Conditions for an energy difference from 2-RDM bounds: 6 electrons in 6 orbitals of CoO(CH₂)⁻ with its Co–O bond stretched to 2.90 Å

CoO(CH₂)⁻, bent to 120°, with its Co–O bond stretched from 1.62 to 2.90 Å. Bond lengths in Å: Co–C 1.80. We keep 6 electrons in 6 localized ROHF/def2-SVP orbitals of the quintet, and freeze the other 38. Filled in the mean field: 1 = d(Co). Half filled: 2 = p(O), 3 = d′(Co), 4 = p(C), 5 = d′′(Co). Empty: 6 = σ*(Co–C).

H = Σ h_pq E_pq + ½ Σ (pq|rs)(E_pq E_rs − δ_qr E_ps), where E_pq = a_p†a_q + b_p†b_q, and a and b annihilate up and down electrons. Our bounds are for this finite model, defined by these rounded integrals, with h_pq = h_qp, (pq|rs) = (qp|rs) = (rs|pq) and all others zero. Repulsion integrals under 5 were replaced by their mean field. All energies are in millihartree.
h11 = −2968, h22 = −1069, h33 = −2980, h44 = −1436, h55 = −3111, h66 = −1646, h12 = −13, h13 = 119, h14 = −296, h15 = −3, h16 = 356, h23 = 4, h24 = −4, h25 = −4, h26 = −1, h34 = 50, h35 = 28, h36 = 332, h45 = −6, h46 = 52, h56 = −31
(11|11) = 782, (11|22) = 177, (11|33) = 757, (11|44) = 308, (11|55) = 799, (11|66) = 399, (22|22) = 769, (22|33) = 178, (22|44) = 131, (22|55) = 182, (22|66) = 204, (33|33) = 834, (33|44) = 295, (33|55) = 808, (33|66) = 404, (44|44) = 477, (44|55) = 296, (44|66) = 273, (55|55) = 936, (55|66) = 410, (66|66) = 309
(13|13) = 27, (14|14) = 39, (15|15) = 27, (16|16) = 33, (35|35) = 38, (36|36) = 35, (46|46) = 11, (56|56) = 9
(11|12) = 5, (11|13) = −37, (11|14) = 109, (11|16) = −113, (11|34) = −24, (11|35) = −13, (11|36) = −107, (11|45) = 7, (11|46) = −17, (11|56) = 13, (22|14) = 8, (22|16) = −7, (22|36) = 5, (22|46) = −6, (22|56) = −6, (33|12) = 5, (33|13) = −37, (33|14) = 107, (33|16) = −108, (33|34) = −27, (33|35) = 7, (33|36) = −122, (33|45) = 6, (33|46) = −14, (33|56) = 11, (44|13) = −6, (44|14) = −44, (44|16) = −12, (44|36) = −16, (44|46) = −19, (55|12) = 5, (55|13) = −38, (55|14) = 117, (55|16) = −118, (55|34) = −26, (55|35) = 6, (55|36) = −114, (55|45) = 8, (55|46) = −16, (55|56) = 10, (66|13) = −7, (66|14) = 28, (66|16) = −33, (66|34) = −6, (66|36) = −36, (66|46) = −7
(13|14) = −8, (13|15) = 8, (13|34) = 7, (14|16) = −23, (14|34) = −6, (14|36) = −22, (15|45) = 6, (15|56) = −6, (16|34) = 5, (16|36) = 25, (16|46) = 5, (34|36) = 6, (35|56) = −7

Let Δ be the energy of the lowest quartet with 5 electrons less that of the lowest quintet with 6, which is an ionization energy within these orbitals. The difference of two lower bounds only estimates Δ. A rigorous window takes each lower bound against the other state's upper bound, so its width is the sum of the two gaps. Which conditions narrow it? The variational 2-RDM (two-electron reduced density matrix) lower bound, or bootstrap, is a semidefinite program. Its unknowns are the one- and two-body moments (expectation values), and it minimizes ⟨H⟩ under conditions that the true state meets. The moments that it finds, the minimizer, need not be those of any state. They can be taken real, and averaged over spin rotations. For an open shell, averaging over rotations makes the program smaller but the bound weaker. We start with the sum rules ⟨N⟩ = 6, ⟨E_pq N⟩ = 6⟨E_pq⟩ and ⟨S²⟩ = 6 for the quintet, or ⟨N⟩ = 5, ⟨E_pq N⟩ = 5⟨E_pq⟩ and ⟨S²⟩ = 15/4 for the quartet, and with ⟨O†O⟩ ≥ 0 for every O that removes two electrons (the P condition), adds two (Q) or moves one (G). At each step we try further conditions, going on to larger ones, up to a limit, if none gains much. We shortlist them by their results, and from that list keep for both states the cheapest that narrows the window at least half as much as the best. Where a cost differs between the states we give the larger.

For orbital 1, say, n1 = E11, m1 = 2 − n1, q1 = n1 − 1, S1 is its spin, and s1 and d1 project on single and double occupation. Numbers are computed in floating point unless they are called proved. Proved bounds are rounded outwards. Unproved energies and gains can be off by 1 in their last digit, as we round them so that they add up. Working uses the printed numbers, an expectation value given without working uses the unrounded moments, and a 0 may be a small number rounded.

The upper bounds come from trial states. Their main configurations are given as the number of electrons in each orbital, with their weights rounded down.
With 6 electrons, the lowest quintet eigenvector is at −7914.378, with 211110 97.9%, 111111 0.64%, 011112 0.31%, 111120 0.26%, 110112 0.22%, 011211 0.18%.
With 5 electrons, the lowest quartet eigenvector is at −7857.064, with 111110 41.9%, 211010 40.5%, 112010 6.7%, 111020 2.3%, 011111 1.8%, 011210 1.7%.
They put Δ at 57.314.

Step 1. P, Q and G leave gaps of 22.822 and 17.912. So the difference of the two lower bounds has an error of +4.910, and the window on Δ has width 40.734.

We look at the quintet. We show a few of the moments, rounded, in units of 10⁻³. We mostly pick ones that differ a lot from the trial state's, or that a test below depends on.
moment | meaning | trial state | minimizer
d6 | σ*(Co–C) doubly occupied | 6 | 46
m1 | holes in d(Co) | 24 | 437
q2n6 | excess electrons in p(O) times electrons in σ*(Co–C) | 0 | −24
S1·S2 | spin correlation of d(Co) and p(O) | 3 | 104
S2·S6 | spin correlation of p(O) and σ*(Co–C) | 2 | 38
E41 | an electron from d(Co) to p(C) | −32 | −111
E61 | an electron from d(Co) to σ*(Co–C) | 50 | 9
Against the trial state, the minimizer changes the terms of H that move no electrons by +52.03. Among the others, it saves most on moving an electron from d(Co) to p(C) (−27.91), then an electron from d(Co) to σ*(Co–C) (−11.09), then an electron from d′(Co) to σ*(Co–C) (−8.74).

To find the numbered tests, we scan thousands of simple inequalities at the minimizer, and pick a few that it breaks, favouring short ones with a large estimated gain.

(1) The spin of p(O) can couple to σ*(Co–C) only while that holds one electron, and S2·S6 is −¾ in a singlet and ¼ in a triplet. So S2·S6 ≤ ¼ s6.
⟨¼ s6 − S2·S6⟩ = ¼(87) − 38 = −16.25, which is impossible. The trial state gives 0.8.

(2) An orbital that is empty or doubly occupied acts as a spin ½ (Anderson's pseudospin), which adding a pair flips. W = ¼[(n2 − 1)(n6 − 1) + (E26² + E62²)] is a product of the pseudospins of p(O) and σ*(Co–C). It is ¼ or −¾ if neither is singly occupied, and otherwise 0. So W ≥ −¾(1 − s2).
⟨¾(1 − s2) + W⟩ = ⟨¾ − ¼ q2 − ¾ s2 + ¼ q2n6 + ½ E62²⟩ = 750 − ¼(−3) − ¾(997) + ¼(−24) + ½(0) = −3, which is impossible. The trial state gives 0.

We look at the quartet.
moment | meaning | trial state | minimizer
q2 | excess electrons in p(O) | −1 | −52
q2q4 | excess electrons in p(O) times excess electrons in p(C) | 0 | −81
S2·S4 | spin correlation of p(O) and p(C) | −51 | 3
E53 | an electron from d′(Co) to d′′(Co) | −35 | −50
E41² | a pair from d(Co) to p(C) | −172 | −241
Against the trial state, the minimizer changes the terms of H that move no electrons by −17.78. Among the others, it saves most on moving a pair from d(Co) to p(C) (−2.70), then an electron from d′(Co) to d′′(Co) (−2.32), then two electrons from d(Co) and d′(Co) to p(C) and σ*(Co–C) (−0.83).

(3) X = −q2 − q4, or 2 less the electrons in p(O) and p(C), takes integer values, so X² ≥ X.
⟨X⟩ = ⟨−q2 − q4⟩ = −(−52) − (−478) = 530
⟨X²⟩ = ⟨2 − s2 − s4 + 2 q2q4⟩ = 2000 − 948 − 444 + 2(−81) = 446
⟨½X(X − 1)⟩ = ½(446) − ½(530) = −42, which is impossible. The trial state gives 18.3.

Erdahl's T1 condition is ⟨O†O + OO†⟩ ≥ 0 for any sum O of products of three annihilators. The three-body terms cancel. T2 is like T1, but for products of a creator followed by two annihilators. T2′ extends T2 by letting each of its two squares add its own single annihilators, on any of the same orbitals, to O. Braces limit O to some orbitals. Three sets in braces give the orbitals for each of O's three factors. Doublet or quartet limits O to that spin. We can ask that a few orbitals have a positive reduced density matrix, with only the electron numbers and spins that the other orbitals can complete. Its higher moments are new unknowns, shared with any other condition on those orbitals.
A condition's cost is its number of Lagrange multipliers: one for an equation or inequality, and r(r + 1)/2 for each spin block with r rows, which makes 2034 for P, Q and G. Its gain is the rise in the bound when we add it and solve again.
To search for good orbitals for a type of condition, we estimate the gains of many choices for one state, solve with up to three of the most promising, and list the best for that state. Other candidates may just take the orbitals of a numbered test. In all we solve with 21 conditions, and list 12.
condition | cost | quintet's gain | quartet's gain | error | width
(2) alone | 1 | 0.090 | 0.000 | +4.820 | 40.644
(1) alone | 1 | 0.342 | 0.000 | +4.568 | 40.392
density matrix of {2,6} | 14 | 1.309 | 0.000 | +3.601 | 39.425
density matrix of {2,4} | 14 | 0.508 | 4.189 | +8.591 | 36.037
(3) for every choice of orbitals | 15 | 0.000 | 4.189 | +9.099 | 36.545
quartet T2 on {1,2,3} | 45 | 0.000 | 0.000 | +4.910 | 40.734
T2′ on {2,4} | 81 | 0.202 | 0.000 | +4.708 | 40.532
T2′ on {4,5} | 81 | 0.000 | 0.140 | +5.050 | 40.594
quartet T1 | 210 | 0.000 | 0.000 | +4.910 | 40.734
T1 on {4,6}{1,2,4}{1,2,3,4} | 396 | 13.299 | 1.742 | −6.647 | 25.693
T1 on {1,2,3,4,6} | 875 | 14.883 | 3.553 | −6.420 | 22.298
T2′ on {2,4,6}†{1,4}{1,3,4,6} | 1201 | 2.694 | 0.585 | +2.801 | 37.455
We keep T1 on {4,6}{1,2,4}{1,2,3,4}, and the gaps become 9.523 and 16.170. The window is narrower, but the two errors cancel less well than before.

Step 2. The quartet has the larger gap.
moment | meaning | trial state | minimizer
q2 | excess electrons in p(O) | −1 | −72
q2q4 | excess electrons in p(O) times excess electrons in p(C) | 0 | −70
S2·S4 | spin correlation of p(O) and p(C) | −51 | −4
E53 | an electron from d′(Co) to d′′(Co) | −35 | −55
E61E43 | electrons from d(Co) to σ*(Co–C) and from d′(Co) to p(C) | −53 | −103

The negative eigenvalues of the whole T1 matrix, over spin orbitals, add up to −437 in those units, with most weight on products of the orbitals 145 (12%), 245 (7%), 134 (7%) and 334 (7%). Those of T2 add up to −1642, led by 3†14 (4%), 5†14 (4%), 4†14 (4%) and 4†45 (3%).

(4) X = −2 q2 − q4 takes integer values, so X² ≥ X.
⟨X⟩ = ⟨−2 q2 − q4⟩ = −2(−72) − (−471) = 615
⟨X²⟩ = ⟨5 − 4 s2 − s4 + 4 q2q4⟩ = 5000 − 4(928) − 466 + 4(−70) = 542
⟨½X(X − 1)⟩ = ½(542) − ½(615) = −36.5, which is impossible. The trial state gives 18.8.

We solve with 16 conditions, and list 7.
condition | cost | quintet's gain | quartet's gain | error | width
density matrix of {2,4} | 14 | 0.350 | 3.214 | −3.783 | 22.129
(4) for every choice of orbitals | 30 | 0.000 | 1.411 | −5.236 | 24.282
quartet T2 on {1,3,6} | 45 | 0.000 | 0.001 | −6.646 | 25.692
T2′ on {4,5} | 81 | 0.000 | 0.062 | −6.585 | 25.631
quartet T2 on {1,3,4,5,6}†{1,4}{3,4} | 120 | 0.000 | 0.099 | −6.548 | 25.594
T1 on {1,3,4,5} | 220 | 0.875 | 3.796 | −3.726 | 21.022
quartet T2 on {1,2,3,4} | 300 | 0.000 | 0.000 | −6.647 | 25.693
We keep the density matrix of {2,4}, and the gaps become 9.173 and 12.956.

Step 3. The quartet has the larger gap.
moment | meaning | trial state | minimizer
q2 | excess electrons in p(O) | −1 | −41
S2·S4 | spin correlation of p(O) and p(C) | −51 | −13
S4·S5 | spin correlation of p(C) and d′′(Co) | −171 | −108
E41 | an electron from d(Co) to p(C) | −415 | −369
E41² | a pair from d(Co) to p(C) | −172 | −238

We solve with 24 conditions, and list 9.
condition | cost | quintet's gain | quartet's gain | error | width
T1 on {1,4,5} | 37 | 0.086 | 0.806 | −3.063 | 21.237
quartet T1 on {1,2,3,4,5} | 55 | 0.000 | 0.000 | −3.783 | 22.129
T2′ on {4,5} | 81 | 0.000 | 0.077 | −3.706 | 22.052
T1 on {1,3,4,5} | 220 | 0.636 | 3.752 | −0.667 | 17.741
quartet T2 on {1,3,4,5,6}†{1,4,5}{3,4,5} | 465 | 0.000 | 1.036 | −2.747 | 21.093
T2′ on {1,4,5} | 606 | 0.062 | 0.862 | −2.983 | 21.205
T1 on {1,3,4,5,6} | 875 | 2.623 | 5.751 | −0.655 | 13.755
T2′ on {1,3,4,5,6}†{4}{1,3,4,6} | 1155 | 0.108 | 3.179 | −0.712 | 18.842
quartet T2 on {1,3,4,5,6} | 1275 | 0.000 | 1.482 | −2.301 | 20.647
We keep T1 on {1,3,4,5}, and the gaps become 8.537 and 9.204.

Step 4. The quartet has the larger gap. The unit is now 10⁻⁴.
moment | meaning | trial state | minimizer
q2 | excess electrons in p(O) | −5 | −371
s2 | p(O) singly occupied | 9995 | 9629
S2·S4 | spin correlation of p(O) and p(C) | −514 | 8
E41 | an electron from d(Co) to p(C) | −4154 | −3644
E41² | a pair from d(Co) to p(C) | −1722 | −2177

We solve with 14 conditions, and list 6.
condition | cost | quintet's gain | quartet's gain | error | width
T1 on {1,3,5,6}{1,3,5,6}{3,4,5,6} | 721 | 1.502 | 1.762 | −0.407 | 14.477
density matrices of {1,3,4,5} and {1,3,4,6} | 744 | 7.245 | 6.598 | −1.314 | 3.898
T1 on {1,3,4,5,6} | 875 | 1.987 | 1.999 | −0.655 | 13.755
quartet T2 on {1,3,4,5,6} | 1275 | 0.000 | 0.313 | −0.354 | 17.428
T2′ on {1,2,3,4,5,6}†{4}{1,2,3,4,5} | 2511 | 0.081 | 1.457 | +0.709 | 16.203
all of T1 | 2695 | 2.918 | 2.775 | −0.810 | 12.048
We keep the density matrices of {1,3,4,5} and {1,3,4,6}, and the gaps become 1.292 and 2.606. The window is narrower, but the two errors cancel less well than before.

For comparison, P, Q and G would leave 5.646 and 9.804 with all of T1 at a cost of 2695, or 10.636 and 4.539 with all of T2′ at a cost of 30201.

For the member of the multiplet with Sz = S, which S₊ annihilates, instead of the average over rotations, P, Q and G alone would cost 5772 and leave an energy gap of 0.000 for the quintet and 0.002 for the quartet.

For the conditions that we kept, the Lagrange multipliers write H as a constant plus terms with nonnegative expectation values (a sum-of-squares certificate, too long to print). Rounding them and the trial states, checking in exact arithmetic and rounding the result outwards proves −7915.670 ≤ E(quintet) ≤ −7914.377 and −7859.671 ≤ E(quartet) ≤ −7857.064.
So 54.706 ≤ Δ ≤ 58.606.